12 repelling beads joined by 11 springs into a comb with 6 teeth

Classical beads a to l move in a plane. Each of the springs ab, bc, cd, cl, de, dk, ef, ej, fg, fi, gh has the energy r²/2, and each of the 66 pairs of beads adds −ln r, r being their distance. Springs can cross. Enclose the lowest energy E₀.

Bounds are rounded outwards (lower ones down, upper ones up), the best c down, and energies in other dimensions up. Gaps come from the printed bounds.

For any w > 0, −ln r ≥ m(w) − wr²/2 with m = (1 + ln w)/2, and equality at w = 1/r². Giving each pair a weight w leaves Σ m(w) plus a quadratic form in the positions, with the matrix Ω = L − L(w), where L is the springs' graph Laplacian and L(w) that of the weights. So Ω ⪰ 0 proves E₀ ≥ Σ m(w).

Equal weights. The degrees are 1, 2, 3, 3, 3, 3, 2, 1, 1, 1, 1, 1, and det(λ − L) = λ(λ − 2)(λ² − 3λ + 1)(λ² − 4λ + 2)(λ² − 5λ + 3)(λ⁴ − 8λ³ + 17λ² − 10λ + 1). Its lowest nonzero root, 0.125, must cover the eigenvalue 12w of L(w), so w = 0.01041 (rounded down) and E₀ ≥ −117.65.

Paths. There are 11, 14, 16, 12, 8, 4, 1 pairs at graph distances D = 1, 2, 3, 4, 5, 6, 7. Try w = c/D². By Cauchy–Schwarz a pair's r² is at most D times the sum of r² along a shortest path, so it loads each spring there by c/D, shared equally among such paths. The loads, divided by c, are
de: 1 + 4/2 + 8/3 + 10/4 + 8/5 + 4/6 + 1/7 = 10.5762
cd ef: 1 + 4/2 + 7/3 + 8/4 + 7/5 + 4/6 + 1/7 = 9.5429
bc fg: 1 + 3/2 + 4/3 + 4/4 + 4/5 + 3/6 + 1/7 = 6.2762
dk ej: 1 + 2/2 + 4/3 + 3/4 + 1/5 = 4.2833
cl fi: 1 + 2/2 + 3/3 + 2/4 + 2/5 + 1/6 = 4.0667
ab gh: 1 + 1/2 + 2/3 + 2/4 + 2/5 + 2/6 + 1/7 = 3.5429
Loads up to 1 keep Ω ⪰ 0, so c ≈ 0.09455. The unrounded c gives m ≈ −0.6793, −1.3724, −1.7779, −2.0656, −2.2887, −2.4711, −2.6252 and E₀ ≥ −110.74. Testing Ω directly allows c = 0.1379, for −98.29.

Free weights. E is convex in the Gram matrix of the beads, so its minimum in 11 dimensions is easy to find, and its unrounded distances give the best w, here rounded down.
pairs | D | r | w | m
ab gh | 1 | 1.710 | 0.342 | −0.0365
bc fg | 1 | 2.616 | 0.146 | −0.4621
cd ef | 1 | 3.509 | 0.0812 | −0.7554
cl fi | 1 | 1.465 | 0.465 | 0.1171
de | 1 | 3.753 | 0.0709 | −0.8232
dk ej | 1 | 1.316 | 0.577 | 0.2250
ac fh | 2 | 4.324 | 0.0534 | −0.9650
bd eg | 2 | 6.047 | 0.0273 | −1.3004
bl gi | 2 | 2.524 | 0.156 | −0.4289
ce df | 2 | 7.223 | 0.0191 | −1.4790
ck fj | 2 | 3.658 | 0.0747 | −0.7971
dj ek | 2 | 4.307 | 0.0539 | −0.9603
dl ei | 2 | 4.566 | 0.0479 | −1.0193
ad eh | 3 | 7.743 | 0.0166 | −1.5492
al hi | 3 | 4.041 | 0.0612 | −0.8968
be dg | 3 | 9.794 | 0.0104 | −1.7830
bk gj | 3 | 5.916 | 0.0285 | −1.2789
cf | 3 | 10.719 | 0.0087 | −1.8722
cj fk | 3 | 7.571 | 0.0174 | −1.5256
di el | 3 | 8.101 | 0.0152 | −1.5932
ij kl | 3 | 4.975 | 0.0404 | −1.1045
jk | 3 | 5.144 | 0.0377 | −1.1390
ae dh | 4 | 11.494 | 0.00756 | −1.9424
ak hj | 4 | 7.538 | 0.0175 | −1.5228
bf cg | 4 | 13.269 | 0.00567 | −2.0863
bj gk | 4 | 10.183 | 0.00964 | −1.8209
ci fl | 4 | 11.607 | 0.00742 | −1.9518
ik jl | 4 | 8.245 | 0.0147 | −1.6100
af ch | 5 | 14.959 | 0.00446 | −2.2063
aj hk | 5 | 11.892 | 0.00707 | −1.9759
bg | 5 | 15.840 | 0.00398 | −2.2632
bi gl | 5 | 14.091 | 0.00503 | −2.1462
il | 5 | 12.599 | 0.00629 | −2.0344
ag bh | 6 | 17.537 | 0.00325 | −2.3646
ai hl | 6 | 15.754 | 0.00402 | −2.2582
ah | 7 | 19.236 | 0.0027 | −2.4573
Ω has the diagonal 0.48, 1.262, 2.117, 2.073, 2.073, 2.117, 1.262, 0.48, 0.177, 0.121, 0.121, 0.177, and exact elimination finds only the positive pivots 0.480, 0.361, 0.421, 0.496, 0.740, 1.26, 0.796, 0.003, 0.001, 0.001, 0.0007. So E₀ ≥ −89.547. Weights of 14 digits (0.02 s) give −89.491099, and with the best of 150 descents in 2D,
−89.491099 ≤ E₀ ≤ −89.491097.

Relative to the spring energy, which the virial theorem fixes at 33, the gap is 85% with equal weights, 64% with paths, 27% with the best c and under 0.0001% with free weights. The relaxed optimum spans 3 dimensions (numerically), with Σx² = 458, 9.60, 0.0984 along its principal axes. The best energies found in 1D (−77.7142) and in 3D (−89.4910) obey the same bound.